Ising model on the triangular lattice: how to share the energy among clusters

The infinite triangular lattice consists of the integer points (x, y), with metric R² = x² + xy + y². Each site has a spin σ = ±1, and H = Σ J σᵢσⱼ − Σ h σᵢ, counting each pair once, with couplings labelled by symmetry class.

class | R² | example | pairs per site
1 | 1 | (0,0) to (1,0) | 3
2 | 3 | (0,0) to (1,1) | 3
3 | 4 | (0,0) to (2,0) | 3
4 | 7 | (0,0) to (2,1) | 6

Bound the ground-state energy per site, E₀, for (J₁, J₂, J₃, J₄, h) = (3, 1, 1, 1, 6), (6, 2, 2, −1, 11) and (6, 1, 1, −1, 21).

Lower bounds given as decimals are rounded down. Gaps come from the printed bounds.

With spatial averages M = ⟨σ⟩ and C = ⟨σᵢσⱼ⟩, the energy per site is E = 3J₁C₁ + 3J₂C₂ + 3J₃C₃ + 6J₄C₄ − hM. If a cluster's energy ε averages to E over its symmetry images, then E₀ ≥ min ε. Equal shares divide each coefficient by the number of such terms in the cluster. Optimized shares, from a linear program, move weight between terms that are congruent under the lattice's symmetries. Consistent marginals also allow differences of congruent products that are not in H, which average to zero too. Every bound is checked exactly on all states. The clusters need not be nested, and a site's letter also stands for its value.

sites | cluster | terms in M, C₁, C₂, C₃, C₄ | states up to symmetry
4 | a (1,−1), b (−2,0), c (0,0), d (0,1) | 4, 2, 1, 1, 2 | 12
6 | a (2,−1), b (0,0), c (1,0), d (1,1), e (2,1), f (0,2) | 6, 5, 6, 2, 2 | 24
8 | a (0,−1), b (2,−1), c (−1,0), d (0,0), e (1,0), f (2,0), g (−1,1), k (1,1) | 8, 11, 6, 4, 6 | 88
10 | a (1,−1), b (2,−1), c (0,0), d (1,0), e (2,0), f (0,1), g (1,1), k (2,1), l (0,2), m (1,2) | 10, 19, 11, 8, 6 | 312
13 | a (2,−1), b (0,0), c (1,0), d (2,0), e (3,0), f (0,1), g (1,1), k (2,1), l (−1,2), m (0,2), o (1,2), p (2,2), r (0,3) | 13, 24, 18, 15, 12 | 828

The 6-site cluster can be checked by hand. The table below lists its states up to symmetry, with their sums of the terms in M, C₁, C₂, C₃, C₄, and their energies.
For (3, 1, 1, 1, 6), equal shares for (M, C₁, C₂, C₃, C₄) are (−1, 9/5, 1/2, 3/2, 3), which gives ε₁ ≥ −15.
For (6, 2, 2, −1, 11), equal shares are (−11/6, 18/5, 1, 3, −3), which gives ε₂ ≥ −88/5. Adding (11/24)(a + b + e + f) − (11/12)(c + d) − (4/5)(ab + ef) + (2/5)(ad + bd + ce + cf), which averages to 0, gives ε₂′ ≥ −16.
For (6, 1, 1, −1, 21), equal shares are (−7/2, 18/5, 1/2, 3/2, −3), which gives ε₃ ≥ −109/5. Adding (31/40)(a + b + e + f) − (31/20)(c + d), which averages to 0, gives ε₃′ ≥ −33/2.

abcdef | sums of its terms | 10ε₁ | 30ε₂ | 20ε₂′ | 10ε₃ | 20ε₃′
++++++ | 6, 5, 6, 2, 2 | 150 | 390 | 260 | −30 | −60
+++++− | 4, 3, 2, 0, 0 | 24 | 164 | 107 | −22 | −75
++++−− | 2, 1, 2, −2, −2 | −82 | 58 | −30 | 6 | −50
+++−++ | 4, −1, 2, 2, 2 | 42 | −268 | −174 | −196 | −330
+++−+− | 2, 1, −2, 0, 0 | −12 | −62 | −39 | −44 | −57
+++−−− | 0, 3, −2, −2, −2 | −46 | 264 | 112 | 128 | 256
++−++− | 2, −3, 2, 0, 0 | −64 | −374 | −215 | −168 | −305
++−+−− | 0, −5, 6, −2, −2 | −150 | −360 | −240 | −120 | −240
++−−++ | 2, −3, −2, 2, 2 | 6 | −494 | −320 | −218 | −312
++−−+− | 0, −1, −2, 0, 0 | −28 | −168 | −73 | −46 | 1
++−−−− | −2, 1, 2, −2, −2 | −42 | 278 | 190 | 146 | 354
+−+++− | 2, 1, −2, 2, −2 | −42 | 298 | 194 | 46 | 30
+−++−+ | 2, 1, −2, −2, 2 | 18 | −422 | −286 | −134 | −330
+−++−− | 0, −1, −2, 0, 0 | −28 | −168 | −183 | −46 | −185
+−+−+− | 0, −1, −2, 2, −2 | −58 | 192 | 160 | 44 | 88
+−+−−+ | 0, −1, −2, −2, 2 | 2 | −528 | −320 | −136 | −272
+−+−−− | −2, 1, −2, 0, 0 | 28 | 158 | 71 | 96 | 161
+−−+−− | −2, −3, 2, 0, 0 | −24 | −154 | −105 | −28 | −87
+−−−+− | −2, 1, −2, 2, −2 | −2 | 518 | 414 | 186 | 434
+−−−−+ | −2, 1, −2, −2, 2 | 58 | −202 | −66 | 6 | 74
+−−−−− | −4, 3, 2, 0, 0 | 104 | 604 | 437 | 258 | 547
−−++−− | −2, −3, −2, 2, 2 | 46 | −274 | −320 | −78 | −280
−−+−−− | −4, −1, 2, 2, 2 | 122 | 172 | 46 | 84 | 106
−−−−−− | −6, 5, 6, 2, 2 | 270 | 1050 | 700 | 390 | 780

For (3, 1, 1, 1, 6), take σ = −1 only where x − y ≡ 0 mod 3 (3-site √3×√3 cell). Its moments (M, C₁, C₂, C₃, C₄) are (1/3, −1/3, 1, −1/3, −1/3), so E₀ ≤ −5. The table gives a lowest state of each cluster under equal shares, and its lower bounds. Gaps, in brackets, are relative to the ordering energy (a uniformly random configuration’s energy minus this one’s), 5. An entry “same” repeats the bound to its left.

sites | lowest state | equal | optimized | marginals
4 | +−−+ | −9 (80%) | same | same
6 | ++−+−− | −15 (200%) | same | same
8 | +−+−+++− | −67/11 (22%) | −27/5 (8.0%) | −5
10 | +++−+++−−− | −6.712 (34%) | −5 | same
13 | ++−−+−+−+−−++ | −1269/130 (95%) | −5 | same

So E₀ = −5. On 8 sites equal shares pick +−+−+++−, which, averaged over the cluster's symmetries, gives ⟨ce⟩ = 0 but ⟨ab⟩ = −1, although these are congruent. On 8 sites optimized shares still allow ++−++−+− (4/15), ++−+−−++ (2/15), +−+−+++− (2/5), +−+−++−− (2/15) and +−+−−++− (1/15), which give ⟨adk⟩ = 1/15 but ⟨aef⟩ = 1/3.

For (6, 2, 2, −1, 11), take σ = −1 only where x − y ≡ 0, 1 mod 5 (5-site cell). Its moments are (1/5, −1/15, −1/15, −1/3, 7/15), so E₀ ≤ −43/5. Gaps, in brackets, are relative to the ordering energy, 43/5.

sites | lowest state | equal | optimized | marginals
4 | ++−+ | −59/2 (243%) | −24 (179%) | same
6 | +−+−−+ | −88/5 (105%) | −16 (86%) | same
8 | +++−−+++ | −333/22 (76%) | −439/39 (31%) | −107/10 (24%)
10 | +++−−−−+++ | −14.875 (73%) | −43/5 | same
13 | ++−+−−+++−+−+ | −11.572 (35%) | −43/5 | same

So E₀ = −43/5. On 4 sites equal shares pick ++−+, which gives ⟨c⟩ = −1 but ⟨a⟩ = 1.

For (6, 1, 1, −1, 21), take σ = −1 only where 2x − y ≡ 0, 3 mod 7 (7-site √7×√7 cell). Its moments are (3/7, 1/21, 1/21, 1/21, 11/21), so E₀ ≤ −11. Gaps, in brackets, are relative to the ordering energy, 11.

sites | lowest state | equal | optimized | marginals
4 | ++−+ | −69/2 (214%) | −24 (118%) | same
6 | ++−−++ | −109/5 (98%) | −33/2 (50%) | same
8 | +++−−+++ | −421/22 (74%) | −351/29 (10%) | −12 (9.1%)
10 | +++−++−+++ | −17.230 (57%) | −327/29 (2.5%) | −11
13 | ++−+−−+++−+−+ | −13.613 (24%) | −327/29 (2.5%) | −11

So E₀ = −11.

The linear programs for the two largest clusters took 0.3 s on 10 sites and 0.6 s on 13 sites.